Density-matrix bounds for the cyclobutadiene radical anion (C₄H₄⁻) as its C1–H1 and C3–H3 bonds stretch, (9e, 8o)

The model geometry is C2h, with these bond lengths in Å: C1–C2, C1–C4, C2–C3, C3–C4 1.45; C1–H1, C3–H3 1.10; C2–H2, C4–H4 1.10. Angles: C4–C1–C2 86°, H1–C1–C2 128°. Dihedrals: C4–C1–C2–C3 0°, H1–C1–C2–C3 about 137°, H2–C2–C1–C4 180°. From there C1–H1 and C3–H3 are set to r = 0.9, 1.1, 1.3, 1.6, 1.9, 2.2 and 2.8 Å, the pieces moving rigidly. At each point H is the Coulomb Hamiltonian of 9 electrons in the 8 natural orbitals of a ²Bg CASSCF/6-31G solution, with 10 inner orbitals (4 ag, 1 bg, 3 au, 2 bu) kept full. This finite model is defined by its integrals in double precision, and its lower bounds say nothing about the continuum.

Orbitals at 1.1 Å (C2h labels; main atomic weights):
1 (ag): σ(C1–H1, C3–H3); H1/H3 1s 46%, C1/C3 2p 37%
2 (bu): σ(C1–H1, C3–H3); H1/H3 1s 49%, C1/C3 2p 40%
3 (bu): π(C–C); C2/C4 2p 53%, C1/C3 2p 46%
4 (ag): nonbonding; C1/C3 2p 87%, C1/C3 2s 10%
5 (bg): nonbonding; C2/C4 2p 98%
6 (bu): π*(C–C); C1/C3 2p 48%, C2/C4 2p 43%
7 (ag): σ*(C1–H1, C3–H3); H1/H3 1s 52%, C1/C3 2p 27%
8 (bu): σ*(C1–H1, C3–H3); H1/H3 1s 46%, C1/C3 2p 35%

E(r) is H's lowest doublet eigenvalue, in millihartree (mEh) from −153.508 hartree. The correlation energy will mean its depth below Φ, the high-spin determinant of these orbitals with most weight in that state. How do the lower bounds hold up along this path, and what do they prove about its shape?

Energy bounds are rounded outwards (lower ones down, upper ones up). The gaps and percentages that follow come from the printed numbers.

⟨H⟩ is linear in the one- and two-electron density matrices (the moments), so its minimum under conditions that every state obeys is a lower bound, here certified in interval arithmetic. The minimizing moments are called the optimum. With annihilators a, occupations n = a†a and their total N, ⟨B†B⟩ ≥ 0 for any linear combination B of monomials aa (D), a†a† (Q) or a†a (G). For aaa (T1) or a†aa (T2), the three-electron terms cancel in ⟨B†B + BB†⟩ ≥ 0. With S_z = S = 1/2, the sum rules are ⟨X(N↑ − 5)⟩ = ⟨X(N↓ − 4)⟩ = ⟨XS₊⟩ = 0 for X = 1 or a†a.

Full CI gives the trial state Ψ (²Bg), which is numerically exact, so the gaps below are the lower bounds' own slack.
r | natural occupations | weight of Φ | correlation energy | E ≤
0.9 Å | 1.99 1.99 1.96 1.94 1.00 0.10 0.01 0.01 | 0.93 | 66.4 | −2.550
1.1 Å | 1.98 1.98 1.96 1.94 1.00 0.10 0.02 0.02 | 0.92 | 78.3 | −78.145
1.3 Å | 1.97 1.97 1.96 1.93 1.00 0.11 0.04 0.03 | 0.90 | 93.1 | −50.702
1.6 Å | 1.95 1.94 1.93 1.88 1.00 0.15 0.09 0.06 | 0.84 | 122 | 25.540
1.9 Å | 1.94 1.93 1.87 1.77 1.00 0.24 0.18 0.08 | 0.76 | 159 | 85.50
2.2 Å | 1.94 1.93 1.79 1.64 1.00 0.35 0.28 0.08 | 0.66 | 196 | 124.80
2.8 Å | 1.94 1.93 1.55 1.36 1.00 0.57 0.55 0.10 | 0.45 | 276 | 166.38
At 2.8 Å, Φ is a poor reference. It may lie well above the Hartree–Fock determinant, which would make the relative gaps there look smaller.

Lower bounds, with each gap as a share of the correlation energy:
r | DQ | DQG | DQG+T1 | DQG+T1+T2
0.9 Å | −162.2 (240%) | −9.18 (10%) | −3.626 (1.6%) | −2.589 (0.059%)
1.1 Å | −492 (529%) | −87.05 (11%) | −80.15 (2.6%) | −78.254 (0.14%)
1.3 Å | −707 (705%) | −62.74 (13%) | −54.59 (4.2%) | −50.965 (0.28%)
1.6 Å | −792 (670%) | 6.58 (16%) | 16.99 (7.0%) | 24.690 (0.70%)
1.9 Å | −769 (537%) | 58.2 (17%) | 72.05 (8.5%) | 83.39 (1.3%)
2.2 Å | −727 (435%) | 91.8 (17%) | 107.51 (8.8%) | 121.23 (1.8%)
2.8 Å | −641 (293%) | 128.8 (14%) | 144.1 (8.1%) | 160.62 (2.1%)
mean seconds | 0.7 | 1.1 | 2.1 | 15

Next is the DQG optimum, uncertified. An eigenvalue is the least value of a condition's mean square over B with coefficients of norm 1 (– if above −10⁻⁵). At 2.2 Å and 2.8 Å another doublet is so close that the optimum may resemble a mixture of states.
r | DQG gap | largest difference from Ψ's occupations | T1 eigenvalue | T2 eigenvalue | gap closed by T1
0.9 Å | 6.63 | 0.019 | −0.010 | −0.013 | 84%
1.1 Å | 8.905 | 0.024 | −0.013 | −0.017 | 77%
1.3 Å | 12.038 | 0.030 | −0.016 | −0.022 | 68%
1.6 Å | 18.96 | 0.052 | −0.021 | −0.039 | 55%
1.9 Å | 27.3 | 0.098 | −0.033 | −0.047 | 51%
2.2 Å | 33.0 | 0.13 | −0.040 | −0.056 | 48%
2.8 Å | 37.58 | 0.099 | −0.056 | −0.083 | 41%

At 1.1 Å, Ψ has the leading weights |22221000⟩ 0.915, |22121100⟩ 0.029, |22201200⟩ 0.029 (digits are occupations of that point's natural orbitals, in order). The DQG optimum violates T1, for example on orbitals 3 [π(C–C)], 4, 5 [nonbonding] and 6 [π*(C–C)]. Take B₁ = a₅↑a₄↓a₃↓ and B₂ = a₆↑a₅↓a₄↓ (braces are anticommutators).
rounded mean of | Ψ | DQG
{B₁†, B₁} = n₃↓n₄↓n₅↑ + (1−n₃↓)(1−n₄↓)(1−n₅↑) = 1 − n₃↓ − n₄↓ − n₅↑ + n₃↓n₄↓ + n₃↓n₅↑ + n₄↓n₅↑ | 0.939 | 0.931
{B₂†, B₂} = n₄↓n₅↓n₆↑ + (1−n₄↓)(1−n₅↓)(1−n₆↑) | 0.021 | 0.013
{B₁†, B₂} = −[n₄↓ + (1−n₄↓)]a†₃↓a†₅↑a₆↑a₅↓ = −a†₃↓a†₅↑a₆↑a₅↓ | 0.136 | 0.145
In the last column the cross term's size exceeds the Cauchy–Schwarz limit √(0.931×0.013) = 0.110. For B = B₁ − 5B₂, ⟨B†B + BB†⟩ = 0.931 + 25×0.013 − 10×0.145 = −0.194, against 0.104 in Ψ. Alone, this 2×2 block gives E ≥ −86.88, closing 1.9% of the gap.

That optimum also violates T2, for example on orbitals 4, 5 [nonbonding]. For B = a†₄↑a₅↓a₄↓, {B†, B} = (1−n₄↑)n₄↓n₅↓ + n₄↑(1−n₄↓)(1−n₅↓) = n₄↑ − n₄↑n₄↓ − n₄↑n₅↓ + n₄↓n₅↓ has the mean 0.001 in Ψ, but −0.005 in that optimum. Alone, this inequality gives E ≥ −86.98, closing 0.8% of the gap.

At 2.8 Å, where the DQG gap is largest in mEh, Ψ has the leading weights |22221000⟩ 0.448, |22111110⟩ 0.158, |22201020⟩ 0.074. The DQG optimum violates T1, for example on orbitals 2 [π(C–C)], 5 [nonbonding] and 7 [σ*(C1–H1, C3–H3)]. For B = a₇↓a₅↓a₂↓, {B†, B} = n₂↓n₅↓n₇↓ + (1−n₂↓)(1−n₅↓)(1−n₇↓) = 1 − n₂↓ − n₅↓ − n₇↓ + n₂↓n₅↓ + n₂↓n₇↓ + n₅↓n₇↓ has the mean 0.013 in Ψ, but −0.012 in that optimum. Alone, this inequality gains next to nothing.

That optimum also violates T2, for example on orbitals 3 [σ(C1–H1, C3–H3)] and 4 [nonbonding]. For B = a†₃↑a₄↓a₃↓, {B†, B} = (1−n₃↑)n₃↓n₄↓ + n₃↑(1−n₃↓)(1−n₄↓) = n₃↑ − n₃↑n₃↓ − n₃↑n₄↓ + n₃↓n₄↓ has the mean 0.016 in Ψ, but −0.018 in that optimum. Alone, this inequality gains next to nothing.

One point's lower bound and another's upper bound enclose E(2.8 Å) − E(1.1 Å), which the trial energies put at 244.525.
conditions | at least | at most | width over that
DQG | 128.8 − (−78.145) = 206.945 | 166.38 − (−87.05) = 253.43 | 19%
DQG+T1 | 144.1 − (−78.145) = 222.245 | 166.38 − (−80.15) = 246.53 | 9.9%
DQG+T1+T2 | 160.62 − (−78.145) = 238.765 | 166.38 − (−78.254) = 244.634 | 2.4%
DQG proves that 1.1 Å is the lowest of these points in this orbital space, whereas DQ cannot rule out 0.9 Å, 1.3 Å, 1.6 Å, 1.9 Å, 2.2 Å or 2.8 Å.